TM gap above band 2 of a rectangular photonic crystal of round rods, with plane group p2gg

Light in the plane of an infinite crystal obeys −∇²E = (2πν)² εE, for the field perpendicular to the plane, where ν is 1 over the vacuum wavelength. The cell is spanned by perpendicular vectors of lengths 1 and 1.5. With centres in fractional coordinates, ε = 12 in discs of radius 0.1 centred at (0, 0) and (1/2, 1/2); ε = 12 in discs of radius 0.07 centred at (1/4, 0.3), (1/4, 0.8), (3/4, 0.2) and (3/4, 0.7); and ε = 1 elsewhere. Bound max ν₂(k) and min ν₃(k) over the Brillouin zone.

Bounds, including that on |k|, are rounded outwards (lower ones down, upper ones up). So are the percentages that bound gap/midgap, which come from the printed bounds on ν.

Wave vectors are listed in the reciprocal basis, so exp(2πi G·r) is periodic for integers G = (h, j), and |G|² = h² + (4/9)j². The discs fill f = 2×π×0.1²/1.5 ≈ 0.04189 and 4×π×0.07²/1.5 ≈ 0.04105 of the cell. So ε has mean 1.912 and Fourier coefficients 11 × Σ f F S, where F = 2J₁(x)/x at x = 2π|G| × radius, and S is the mean of exp(−2πi G·r) over the centres. These are the first few, with each entry calculated from unrounded values:

G | G² | x | F | S | coefficient
(0, 1) | 4/9 | 0.42, 0.29 | 0.978, 0.989 | 0, 0 | 0
(1, 0) | 1 | 0.63, 0.44 | 0.951, 0.976 | 0, 0 | 0
(1, 1) | 13/9 | 0.76, 0.53 | 0.930, 0.965 | 1, 0 | 0.429
(0, 2) | 16/9 | 0.84, 0.59 | 0.915, 0.958 | 1, −0.809 | 0.072
(1, 2) | 25/9 | 1.05, 0.73 | 0.869, 0.934 | 0, 0.588 | 0.248
(2, 0) | 4 | 1.26, 0.88 | 0.815, 0.906 | 1, −1 | −0.034
(0, 3) | 4 | 1.26, 0.88 | 0.815, 0.906 | 0, 0 | 0

Write [g] for a function's matrix in the kept plane waves. Ritz's method, with [ε], gives upper bounds. By Cauchy–Schwarz, multiplication by a positive g is at least the operator that is [1/g]⁻¹ on those waves and 0 on the rest. Apply that to g = c − ε, with a constant c > 12. The omitted waves then decouple and see ε = c. So replacing [ε] by c − [1/g]⁻¹ gives lower bounds, so long as each omitted wave has |k + G|² ≥ cν².

Symmetry and time reversal leave 1/4 of the zone, a quadrilateral with corners Γ = (0, 0), Y = (0, 1/2), X = (1/2, 0) and S = (1/2, 1/2). There |k| ≤ 0.601, so c = (least omitted |G| − 0.601)²/0.6², rounded down, serves up to ν = 0.6. Where a coarse search puts the edges:

waves | next G² | c | ν₂ at (1/4, 0) | ν₃ at S | time
15 | 4 | 5.43 | ≤ 0.438, no lower bound | ≤ 0.480, no lower bound | 4 ms
47 | 97/9 | 19.9 | [0.380, 0.422] | [0.413, 0.470] | 11 ms
133 | 256/9 | 62.2 | [0.4116, 0.4161] | [0.4572, 0.4636] | 43 ms
349 | 676/9 | 180 | [0.41476, 0.41574] | [0.4614, 0.4626] | 0.4 s

With 349 waves, the symmetry points and corners have:

k | vacuum ν² | ν₂ | ν₃
Γ | 0, 4/9 (×2) | [0.411, 0.413] | [0.461, 0.464]
Y | 1/9 (×2), 1 (×2) | [0.235, 0.236] | [0.555, 0.558]
X | 1/4 (×2), 25/36 (×4) | [0.337, 0.339] | [0.528, 0.530]
S | 13/36 (×4) | [0.367, 0.369] | [0.461, 0.463]

The quadratic form is convex in k. So on a triangle, the top Ritz value in the centre's two lowest states is greatest at a corner, and bounds ν₂ from above. Five triangles give ν₂ ≤ 0.4409:

corners | its ν there
Γ, Y, (1/4, 1/4) | 0.4409, 0.2503, 0.3759
Γ, (1/4, 0), (1/4, 1/4) | 0.4256, 0.4322, 0.3822
(1/4, 0), X, (1/4, 1/4) | 0.4252, 0.3903, 0.4162
(1/4, 1/4), Y, S | 0.3769, 0.2473, 0.4128
(1/4, 1/4), X, S | 0.4241, 0.3829, 0.4017

For ν₃, take the lower-bound form, replace it by its tangent in k at the centre, and add a large penalty, of rank two, on its own two lowest states there. The least eigenvalue is then at most ν₃², and concave in k, so it's least at a corner. Five triangles give ν₃ ≥ 0.4198:

corners | its ν there
Γ, Y, (1/4, 1/4) | 0.4287, 0.5443, 0.4888
Γ, X, (1/4, 1/4) | 0.4269, 0.4347, 0.4825
(1/4, 1/4), Y, (1/4, 1/2) | 0.4899, 0.5481, 0.5225
(1/4, 1/4), (1/4, 1/2), S | 0.4930, 0.5192, 0.4211
(1/4, 1/4), X, S | 0.4600, 0.4969, 0.4198

Now bisect the worst cell repeatedly, each half keeping its parent's bound if that is better.

triangles | max ν₂ ≤ | min ν₃ ≥ | gap/midgap ≥ | time
2 + 2 | 0.4744 | 0.3571 | not proved | 0.2 s
5 + 5 | 0.4409 | 0.4198 | not proved | 0.6 s
20 + 20 | 0.4212 | 0.4517 | 6.9% | 2.5 s
80 + 80 | 0.4167 | 0.4614 | 10.1% | 10 s

So 0.4167 < ν < 0.4614 has no TM mode. Conversely ν₂ ≥ 0.4155 at (3/16, 0) and ν₃ ≤ 0.4626 at S, which encloses both edges and limits the ratio to 10.8%. Before rounding, the cutoff's uncertainty in those two levels makes up 94% of the enclosures' combined width. Those two Ritz states hold 79% and 53% of their electric energy where ε = 12.

TE modes fill this gap: band 2 runs from below 0.312 at Y to above 0.599 at Γ.

With 147 waves and other sizes:

radius | max ν₂ | min ν₃
0.085, 0.055 | [0.451, 0.460] | [0.498, 0.509]
0.095, 0.065 | [0.422, 0.430] | [0.469, 0.482]
0.105, 0.075 | [0.397, 0.405] | [0.439, 0.448]
0.115, 0.085 | [0.375, 0.383] | [0.410, 0.417]

Raising ε anywhere lowers every frequency, so 0.43 < ν < 0.439 stays free of TM modes even if each radius errs independently by up to 0.005.